A sum of squares for an Anderson impurity model on two triangles that share a side

The operator cᵢσ removes an electron of spin σ, with nᵢσ = c†ᵢσcᵢσ and nᵢ = nᵢ↑ + nᵢ↓. Summing over both spins, over all sites and over the bonds 1–2, 1–3, 2–3, 2–4, 3–4, H = −Σ t(c†ᵢσcⱼσ + h.c.) + Σ U nᵢ↑nᵢ↓ + Σ ε nᵢ. There are N particles. Enclose the lowest eigenvalue E₀ for
  t = −1 on 1–2, 2–4 and 1 elsewhere; U = 6 on site 1 and 0 elsewhere; ε = −4 on site 1 and 0 elsewhere; N = 4

Bounds are rounded outwards (lower ones down, upper ones up). Unless stated otherwise, percentages come from the rounded numbers as printed.

The aim is to write the energy as a constant plus squares A†A, whose means cannot be negative. H is unchanged by complex conjugation and ↑ ↔ ↓. Average the ground state over the group that these generate, and write ≃ between operators that then have equal means. Then H ≃ −8n₁↑ + 4c†₁↑c₂↑ − 4c†₁↑c₃↑ − 4c†₂↑c₃↑ + 4c†₂↑c₄↑ − 4c†₃↑c₄↑ + 6n₁↑n₁↓. Take
  A₁ = 4c₁↑ + 8c₂↑ − 8c₃↑ + 10c₄↑ − 3n₁↓c₁↑
    A₁†A₁ = 16n₁↑ + 64n₂↑ + 64n₃↑ + 100n₄↑ − 15n₁↑n₁↓ + (32c†₁↑c₂↑ − 32c†₁↑c₃↑ + 40c†₁↑c₄↑ − 64c†₂↑c₃↑ + 80c†₂↑c₄↑ − 80c†₃↑c₄↑ − 24n₁↓c†₁↑c₂↑ + 24n₁↓c†₁↑c₃↑ − 30n₁↓c†₁↑c₄↑ + h.c.) ≃ 16n₁↑ + 64n₂↑ + 64n₃↑ + 100n₄↑ + 64c†₁↑c₂↑ − 64c†₁↑c₃↑ + 80c†₁↑c₄↑ − 128c†₂↑c₃↑ + 160c†₂↑c₄↑ − 160c†₃↑c₄↑ − 15n₁↑n₁↓ − 48n₁↑c†₁↓c₂↓ + 48n₁↑c†₁↓c₃↓ − 60n₁↑c†₁↓c₄↓
  A₂ = 4c†₁↑ − c†₂↑ + c†₃↑ + c†₄↑ − 3n₁↓c†₁↑
    A₂†A₂ = 19 − 16n₁↑ − 15n₁↓ − n₂↑ − n₃↑ − n₄↑ + 15n₁↑n₁↓ + (4c†₁↑c₂↑ − 4c†₁↑c₃↑ − 4c†₁↑c₄↑ + c†₂↑c₃↑ + c†₂↑c₄↑ − c†₃↑c₄↑ − 3n₁↓c†₁↑c₂↑ + 3n₁↓c†₁↑c₃↑ + 3n₁↓c†₁↑c₄↑ + h.c.) ≃ 19 − 31n₁↑ − n₂↑ − n₃↑ − n₄↑ + 8c†₁↑c₂↑ − 8c†₁↑c₃↑ − 8c†₁↑c₄↑ + 2c†₂↑c₃↑ + 2c†₂↑c₄↑ − 2c†₃↑c₄↑ + 15n₁↑n₁↓ − 6n₁↑c†₁↓c₂↓ + 6n₁↑c†₁↓c₃↓ + 6n₁↑c†₁↓c₄↓
  A₃ = n₁↑ + 2c†₁↑c₂↑ − 2c†₁↑c₃↑ + 3n₁↑n₁↓
    A₃†A₃ = n₁↑ + 4n₂↑ + 4n₃↑ + 15n₁↑n₁↓ − 4n₁↑n₂↑ − 4n₁↑n₃↑ + (2c†₁↑c₂↑ − 2c†₁↑c₃↑ − 4c†₂↑c₃↑ + 4n₁↑c†₂↑c₃↑ + 6n₁↓c†₁↑c₂↑ − 6n₁↓c†₁↑c₃↑ + h.c.) ≃ n₁↑ + 4n₂↑ + 4n₃↑ + 4c†₁↑c₂↑ − 4c†₁↑c₃↑ − 8c†₂↑c₃↑ + 15n₁↑n₁↓ − 4n₁↑n₂↑ − 4n₁↑n₃↑ + 12n₁↑c†₁↓c₂↓ − 12n₁↑c†₁↓c₃↓ + 8n₁↑c†₂↑c₃↑
  A₄ = 1 − 2n₁↑ − n₂↑ − n₃↑ + c†₂↑c₃↑ + c†₃↑c₂↑ (a G condition, as squares of one-body operators are called)
    A₄² = 1 + 4n₁↑n₂↑ + 4n₁↑n₃↑ − (4n₁↑c†₂↑c₃↑ + h.c.) ≃ 1 + 4n₁↑n₂↑ + 4n₁↑n₃↑ − 8n₁↑c†₂↑c₃↑
  (Σn − 4) ≃ −4 + 2n₁↑ + 2n₂↑ + 2n₃↑ + 2n₄↑, whose mean is 0
Let W = A₁†A₁ + 10A₂†A₂ + 9A₃†A₃ + 9A₄² − 45(Σn − 4), and compare it with the energy term by term:
operator | coefficient in W | in 45H
c†₁↑c₂↑ | 64 + 10·8 + 9·4 = 180 | 180
c†₁↑c₃↑ | −64 + 10·(−8) + 9·(−4) = −180 | −180
c†₂↑c₃↑ | −128 + 10·2 + 9·(−8) = −180 | −180
c†₂↑c₄↑ | 160 + 10·2 = 180 | 180
c†₃↑c₄↑ | −160 + 10·(−2) = −180 | −180
n₁↑n₁↓ | −15 + 10·15 + 9·15 = 270 | 270
n₁↑ | 16 + 10·(−31) + 9 − 45·2 = −375 | −360
c†₁↑c₄↑ | 80 + 10·(−8) = 0 | 0
n₂↑ | 64 + 10·(−1) + 9·4 − 45·2 = 0 | 0
n₁↑c†₁↓c₂↓ | −48 + 10·(−6) + 9·12 = 0 | 0
n₃↑ | 64 + 10·(−1) + 9·4 − 45·2 = 0 | 0
n₁↑c†₁↓c₃↓ | 48 + 10·6 + 9·(−12) = 0 | 0
n₄↑ | 100 + 10·(−1) − 45·2 = 0 | 0
n₁↑c†₁↓c₄↓ | −60 + 10·6 = 0 | 0
n₁↑n₂↑ | 9·(−4) + 9·4 = 0 | 0
n₁↑c†₂↑c₃↑ | 9·8 + 9·(−8) = 0 | 0
n₁↑n₃↑ | 9·(−4) + 9·4 = 0 | 0
1 | 10·19 + 9 − 45·(−4) = 379 | 0
So 45H ≃ W − 379 + 15n₁↑. As ⟨W⟩ ≥ 0 and products of n's have means in [0, 1] and the other terms in [−½, ½], E₀ ≥ −379/45 ≥ −8.4223.

For an upper bound, fill the orthogonal orbitals (0, 1, 1, 0) and (2, −1, 1, 1) with both spins. Then γᵢⱼ = ⟨c†ᵢcⱼ⟩ for one spin is the sum of vᵢvⱼ/|v|² over the orbitals v, so γ₁₁ = 4/7, γ₂₂ = γ₃₃ = 9/14, γ₄₄ = γ₃₄ = 1/7, γ₁₂ = −2/7, γ₁₃ = 2/7, γ₂₃ = 5/14, γ₂₄ = −1/7. By Wick's theorem, ⟨nᵢnⱼ⟩ = γᵢᵢγⱼⱼ − γᵢⱼ², without the last term for opposite spins, so ⟨n₁↑n₁↓⟩ = 16/49. This gives 4·(−2/7) − 4·(2/7) − 4·(5/14) + 4·(−1/7) − 4·(1/7) = −34/7 from the hopping, 6·(16/49) = 96/49 from the interaction and −8·(4/7) = −32/7 from the site terms. So ⟨H⟩ = −366/49 ≤ −7.4693.

Hence −8.4223 ≤ E₀ ≤ −7.4693, a gap of 20% of the energy that the trial state gains by hopping (4.857). Numerically (uncertified) E₀ ≈ −7.9852, so the upper bound has 54% of the slack. Of the unrounded lower bound's slack in the ground state, in shares rounded to add up, the squares in turn hold 8%, 6%, 1%, 46%, and the leftover terms 39%.